A Peierls distortion of the Hubbard model on a branched chain with eight sites per cell at n = 1/2

Spin-½ electrons move on an infinite one-dimensional lattice with sites A, B, C, D, E, F, G and L in each cell. Each cell's bonds, with the far end's cell offset in brackets, are of three types:
  α: A–C, E–G
  β: B–D, F–L
  γ: B–G, C–D, G–L, F–C(1)
Coordination numbers are 1 for A and E, 2 for B, D, F and L, and 3 for C and G.

  H = −Σ_bonds t T_ij + Σ_sites U d_i,

with T_ij = Σ_σ (c†_iσ c_jσ + h.c.), n_i = n_i↑ + n_i↓ and d_i = n_i↑ n_i↓. Here t = 1 and U = 3. There are n = 1/2 electrons per site, or 4 per cell, and e is the ground-state energy per site. A static distortion multiplies t by 1 + u on B–G and C–D, and by 1 − u on G–L and F–C(1), at an elastic cost Ku² per site, with |u| ≤ 1. For which K does the minimum of Φ = e(u) + Ku² provably lie at u ≠ 0, and where?

Bounds on e, Φ and |u| are rounded outwards (lower ones down, upper ones up), and the limits on K down. Gaps come from the printed numbers.

Lower bounds come from Anderson's argument. In a symmetry-averaged state equivalent terms have equal means, so one cell of H − μ Σ n_i has the same mean as any cluster operator h with the same total coefficient for each type of term. That mean is at least the lowest level of h over all particle numbers, or the sum of these if several clusters share h. The equivalent sites are A ~ E, B ~ D ~ F ~ L and C ~ G. At u ≠ 0 only the symmetries that keep the distortion count, so some types split. The coefficients are optimized on the sites A0 B0 C0 D0 (I) and B0 F0 G0 L0 (II), and then on B0 C0 D0 E0 F0 G0 L0, there with T_ij and S_i·S_j allowed on further pairs (S_i the spin at i), in 1 s a point. Sites are named by position, so B1 is site B of cell 1. Upper bounds are from matrix-product states of bond dimension up to 56. The gap between the two is given relative to the energy 0.7937 that the undistorted trial state gains over uncorrelated sites, filled at random so as to minimize just the on-site terms. These have energy 0.

At u = 0, with sites numbered from 1 as listed, the coefficients on four sites, at μ = −0.93, round to
  h on I = −2 T_13 − 0.28 T_24 − 1.3 T_34 + 6 d_1 − 0.46 d_2 + 2.98 d_4 + 3.21 d_3 + 1.86 n_1 + 0.28 n_2 + 1.27 n_4 + 1.49 n_3.
  h on II = −1.72 T_24 − 0.88 T_13 − 1.82 T_34 + 1.17 d_1 + 1.79 d_2 + 6.52 d_4 + 2.79 d_3 − 0.08 n_1 + 0.44 n_2 + 1.81 n_4 + 0.37 n_3.
With 0, 1, 2, … electrons the lowest levels are about 0.00, −0.830, −0.834, −0.828, −0.59, 1.73, 5.92, 12.63, 21.53 on I; 0.00, −1.69, −2.723, −2.725, −2.15, −0.26, 2.34, 8.05, 17.35 on II. The proved minima give e ≥ [−0.8344 − 2.7246 − 0.93 × 4]/8 ≥ −0.9099. A separate certificate, not shown, has less rounded coefficients, and its own minima over all particle numbers give −0.9098.

At u = 0.5, the coefficients on four sites, at μ = −0.61, round to
  h on I = −2 T_13 − T_24 − 2.38 T_34 + 6 d_1 + 0.63 d_2 + 4.76 d_4 + 4.34 d_3 + 1.22 n_1 − 0.19 n_2 + 1.4 n_4 + 1.01 n_3.
  h on II = −0.62 T_13 − T_24 − T_34 + 0.61 d_1 + 1.66 d_3 + 1.33 d_2 + 4.67 d_4 + 0.01 n_1 + 0.21 n_3 + 0.24 n_2 + 0.98 n_4.
The levels are about 0.00, −2.10, −3.262, −3.263, −2.81, −0.17, 5.22, 13.37, 22.61 on I; 0.00, −1.01, −1.637, −1.634, −1.27, −0.04, 1.67, 5.04, 11.15 on II. The proved minima give e ≥ [−3.2633 − 1.6366 − 0.61 × 4]/8 ≥ −0.9175.

The table's other lower bounds, including all those on 7 sites, come from separate certificates that are not shown. Unless stated otherwise, what follows uses the better lower bound in each row.
u | lower bound, 4 sites | lower bound, 7 sites | upper bound | gap
0 | −0.9098 | −0.8178 | −0.7937 | 3.0%
0.1 | −0.9128 | −0.8190 | – | –
0.2 | −0.9123 | −0.8216 | −0.7983 | 2.9%
0.3 | −0.9127 | −0.8263 | −0.8041 | 2.8%
0.4 | −0.9143 | −0.8331 | −0.8123 | 2.6%
0.5 | −0.9175 | −0.8421 | −0.8230 | 2.4%
0.6 | −0.9221 | −0.8533 | −0.8363 | 2.1%
0.8 | −0.9370 | −0.8836 | −0.8711 | 1.6%
1 | −0.9665 | −0.9267 | – | –

The lattice distorts if some trial state has Φ below the lower bound at u = 0:
  u = 0.2: −0.7983 is too high
  u = 0.3: −0.8041 is too high
  u = 0.4: −0.8123 is too high
  u = 0.5: (−0.8178 + 0.8230)/0.5² proves it for K < 0.020
  u = 0.6: (−0.8178 + 0.8363)/0.6² proves it for K < 0.051
  u = 0.8: (−0.8178 + 0.8711)/0.8² proves it for K < 0.083
So u ≠ 0 for every K < 0.083. The bound from four sites would prove nothing. If the trial energy at u = 0 were exact, the limit would be 0.120.

A symmetry reverses u, and e is concave in u since H is linear in it. So between grid points e lies above the chords of the lower bounds. At K = 0.067 the best trial state has Φ ≤ −0.8711 + 0.067 × 0.8² ≤ −0.8282.
range of u | slope of the chord | Φ is at least | verdict
0 to 0.1 | −0.012 | −0.8184 | excluded
0.1 to 0.2 | −0.026 | −0.8190 | excluded
0.2 to 0.3 | −0.047 | −0.8203 | excluded
0.3 to 0.4 | −0.068 | −0.8224 | excluded
0.4 to 0.5 | −0.09 | −0.8254 | excluded
0.5 to 0.6 | −0.112 | −0.8292 | possible
0.6 to 0.8 | −0.1515 | −0.8408 | possible
0.8 to 1 | −0.2155 | −0.8597 | possible
Solving for the crossings, and rounding outwards, leaves 0.57 ≤ |u| ≤ 1.

At K = 0.046, u = 0.8 gives Φ ≤ −0.8416, which leaves 0.65 ≤ |u| ≤ 1. At K = 0.1, u = 0.8 gives Φ ≤ −0.8071, which leaves every u. At K = 0.4, u = 0 gives Φ ≤ −0.7937, which leaves |u| ≤ 0.29.